A one-dimensional cluster A₂BC with contact forces

The real line holds two bosons A of mass 5, one particle B of mass 1 and one particle C of mass 1. H = Σpᵢ²/2mᵢ + Σgᵢⱼδ(xᵢ − xⱼ) over six pairs (ħ = 1), where g(AA) = −3, g(AB) = −1, g(AC) = 0 and g(BC) = −4. Is A₂BC stable, and where is the bottom E of its spectrum?

Decimal bounds, including those on the margin of stability, are rounded outwards (lower ones down, upper ones up). Percentages come from the printed bounds.

A pair of reduced mass μ has the cusp exp(−κ|x|), with κ = −μg: κ(AA) = 3 × 5/2 = 15/2, κ(AB) = 1 × 5/6 = 5/6, κ(AC) = 0 × 5/6 = 0 and κ(BC) = 4 × 1/2 = 2. So A₂ is bound at −½ × 15/2 × 3 = −45/4, AB is bound at −½ × 5/6 × 1 = −5/12 and BC is bound at −½ × 2 × 4 = −4.

Hall–Post: the internal kinetic energy is the sum of the pairs' relative ones with weights (mᵢ + mⱼ)/12, and each weight divides that pair's energy. That gives E ≥ −(45/4)/(5/6) − 2 × (5/12)/(1/2) − 4/(1/6) = −235/6 ≥ −39.1667.

Barta: E is at least the least Hψ/ψ of any positive ψ. The product ψ of the six cusps cancels every δ, and decays in each gap at the rate a = Σκ of the pairs spanning it. With vᵢ = −∂ᵢ ln ψ/mᵢ, the six orderings up to reflection have
ordering | a | v | Hψ/ψ = −Σ½mv² | probability, rounded to sum to 1
AABC | 25/3, 5/3, 2 | −5/3, 4/3, −1/3, 2 | −125/18 − 40/9 − 1/18 − 2 = −121/9 | 0.4546
AACB | 25/3, 5/3, 11/3 | −5/3, 4/3, −2, 11/3 | −125/18 − 40/9 − 2 − 121/18 = −181/9 | 0.2479
ABAC | 25/3, 31/3, 2 | −5/3, −2, 5/3, 2 | −125/18 − 2 − 125/18 − 2 = −161/9 | 0.0733
ABCA | 25/3, 31/3, 25/3 | −5/3, −2, 2, 5/3 | −125/18 − 2 − 2 − 125/18 = −161/9 | 0.0176
ACAB | 25/3, 31/3, 11/3 | −5/3, −2, 4/3, 11/3 | −125/18 − 2 − 40/9 − 121/18 = −181/9 | 0.0400
BAAC | 11/3, 31/3, 2 | −11/3, −4/3, 5/3, 2 | −121/18 − 40/9 − 125/18 − 2 = −181/9 | 0.1666
The least value, in AACB, ACAB and BAAC, proves E ≥ −181/9 ≥ −20.1112. The probabilities go as 1/Πa, and averaging with their unrounded values gives E ≤ −557/33 ≤ −16.8787.

The v need not be a gradient. Squaring ∂ᵢ + mᵢvᵢ proves E ≥ −max Σ½mv² whenever the separation speeds of two neighbours, before and after their exchange, add up to at least −2g: 6 for AA, 2 for AB, 0 for AC and 8 for BC. The optimum rounds to this, with v reversed and negated in mirror images.
ordering | v | Σ½mv²
AABC | −1.84, 1.16, 0.02, 3.38 | 17.5404
AACB | −1.67, 1.33, −1.46, 3.18 | 17.5165
ABAC | −1.74, −1.5, 1.64, 2.02 | 17.4582
ABCA | −1.65, −1.98, 2.02, 1.64 | 17.53065
ACAB | −1.6, −1.59, 1.2, 3.53 | 17.4945
BAAC | −3.11, −1.35, 1.65, 1.64 | 17.54335
In AACB, for instance, AA has 2 × 3 = 6, AC has −2.79 + 2.79 = 0 with ACAB and CB has 4.64 + 3.36 = 8 with AABC. Hence E ≥ −17.54335.

For an upper bound, let the rate in a gap depend freely on the two groups that it separates: a = 8.6 for A–ABC, 3.4 for B–A₂C, 2.5 for C–A₂B, 2.3 for A₂–BC and 10.3 for AB–AC.
ordering | probability | v | Σ½mv² | contacts Σga
AABC | 0.3633 | −1.72, 1.26, −0.2, 2.5 | 14.51 | −25.8 − 2.3 − 10 = −38.1
AACB | 0.2671 | −1.72, 1.26, −1.1, 3.4 | 17.75 | −25.8 − 13.6 = −39.4
ABAC | 0.0811 | −1.72, −1.7, 1.56, 2.5 | 18.05 | −8.6 − 10.3 = −18.9
ABCA | 0.0236 | −1.72, −1.7, 1.7, 1.72 | 17.68 | −8.6 − 41.2 = −49.8
ACAB | 0.0597 | −1.72, −1.7, 1.38, 3.4 | 19.38 | −3.4
BAAC | 0.2052 | −3.4, −1.38, 1.56, 2.5 | 19.75 | −3.4 − 30.9 = −34.3
The unrounded entries give E ≤ −17.2125, and sums of 3, 8 and 24 such functions, with identical particles told apart and then symmetrized, give −17.2615, −17.3120 and −17.3209 (1.2 s).

Against E ≤ −17.3209, relative gaps are 126% for Hall–Post, 16% for Barta and 1.2% for the unrounded v, whose bound is −17.5239 (20 ms). Uncertified, the optimum's multipliers (and the trial state) give probability 0.278 (0.331) to AABC, 0.295 (0.266) to AACB and 0.259 (0.234) to BAAC, the trial state's three likeliest orderings, while ⟨δ⟩ is 7.58 (7.56) for AA, 1.94 (1.81) for AB, 1.12 (1.30) for AC and 2.11 (2.09) for BC.

The same bound on the fragments gives thresholds of −61/4 for A₂ + BC, at least −12.8821 for C + A₂B, at least −11.2501 for B + A₂C, at least −4.6534 for A + ABC and −5/12 for AB + AC. So A₂BC is stable, by at least 2.0709 and at most 2.2739, against A₂ + BC.